Proving the ground-state spin of a ligand-bridged pair of ions of spin 1 and 3/2, with a hole as the crystal field varies

The cluster has six orbitals and six electrons, with model parameters in eV:
- ion A: orbitals d₁ and d₂ at ε = −3.4; U = 4, J = 0.8
- ligand L: orbital p at ε = −4; U = 4
- ion B: orbitals d₁, d₂ and d₃ at ε = −5.8; U = 4, J = 0.8
Each atom has Σ εᵢnᵢ + U Σ nᵢ↑nᵢ↓, plus Kanamori's (U − 5J/2)nᵢnⱼ − 2J Sᵢ·Sⱼ + J(c†ᵢ↑c†ᵢ↓cⱼ↓cⱼ↑ + h.c.) for each pair of its orbitals. The hopping −t Σσ (c†ᵢσ cⱼσ + h.c.) has t = 0.6 for A(d₁)–L(p) and B(d₁)–L(p).

Let H(λ) be this Hamiltonian with λ eV added to the levels of A(d₁) and B(d₁). E(S) is the finite model's lowest energy with six electrons and total spin S. Which spin is lowest at each point of 1.5 ≤ λ ≤ 4?

Lower bounds are rounded down, intervals where the spin is proved are rounded inwards, and those that contain a crossing outwards. Percentages come from the printed intervals.

Values on a grid prove nothing in between, but each E is a minimum of functions linear in λ, and so is concave. It therefore lies above the chord through any two lower bounds, between their points, and below the straight line ⟨H(λ)⟩ of any one trial state, whose slope is that state's occupation of the raised orbitals. The lower bounds below come from verified Cholesky factorizations (the numbers of multiplets are 189 for S = 1 and 35 for S = 2; 0.3 s in all), and the lines from the lowest state at each point, rounded upwards.

λ | E(1) ≥ | line above E(1) | E(2) ≥ | line above E(2) | other spins ≥
1.5 | −19.5587 | −21.9718 + 1.6089λ | −19.6263 | −22.0623 + 1.6242λ | −19.2157
2 | −18.7929 | −21.6989 + 1.4531λ | −18.8497 | −21.8096 + 1.4801λ | −18.3440
2.5 | −18.1030 | −21.3832 + 1.3122λ | −18.1455 | −21.4966 + 1.3406λ | −17.6290
2.8 | −17.7196 | −21.2092 + 1.2464λ | −17.7540 | −21.3136 + 1.2714λ | −17.5349
2.85 | −17.6808 | −18.9104 + 0.4315λ | −17.6907 | −21.2847 + 1.2611λ | −17.5210
3 | −17.6196 | −18.7738 + 0.3848λ | −17.5037 | −21.2018 + 1.2328λ | −17.4820
4 | −17.3500 | −18.0851 + 0.1838λ | −16.3391 | −20.7945 + 1.1139λ | −17.2972

The lines above E(1) from λ = 3 and 4 meet at λ ≈ 3.4264, at a height of −17.4553. The nearest rival chord, under the other spins, is at −17.4032 there and clears both ends too, so S = 1 on that whole interval. Between λ = 2.85 and 3, the chord under E(1) minus the line −21.2847 + 1.2611λ above E(2) goes from 0.009765 to −0.1182, which gives S = 2 from 2.85 up to 2.8614. Between λ = 3 and 2.85, the chord under E(2) minus the line −18.7738 + 0.3848λ above E(1) goes from 0.1157 to −0.01358, which gives S = 1 from 3 down to 2.866. The points were chosen one at a time, each near the middle of a long stretch that was still open. Using every interval's chords and the lines from its two ends, they decide this much:

point added | proved | share of the range left open
1.5 and 4 | S = 2 on (1.5, 1.59); S = 1 on (3.91, 4) | 93%
3 | S = 2 on (1.5, 1.7); S = 1 on (2.89, 4) | 48%
2 | S = 2 on (1.5, 2.18); S = 1 on (2.88, 4) | 28%
2.5 | S = 2 on (1.5, 2.61); S = 1 on (2.88, 4) | 11%
2.8 | S = 2 on (1.5, 2.844); S = 1 on (2.867, 4) | 0.92%
2.85 | S = 2 on (1.5, 2.8614); S = 1 on (2.8624, 4) | 0.040%

The quintet and the triplet cross somewhere in 2.8614 ≤ λ ≤ 2.8624. At λ = 2.85 their lines' slopes are 1.2611 and 0.4315, so raising λ favours the triplet.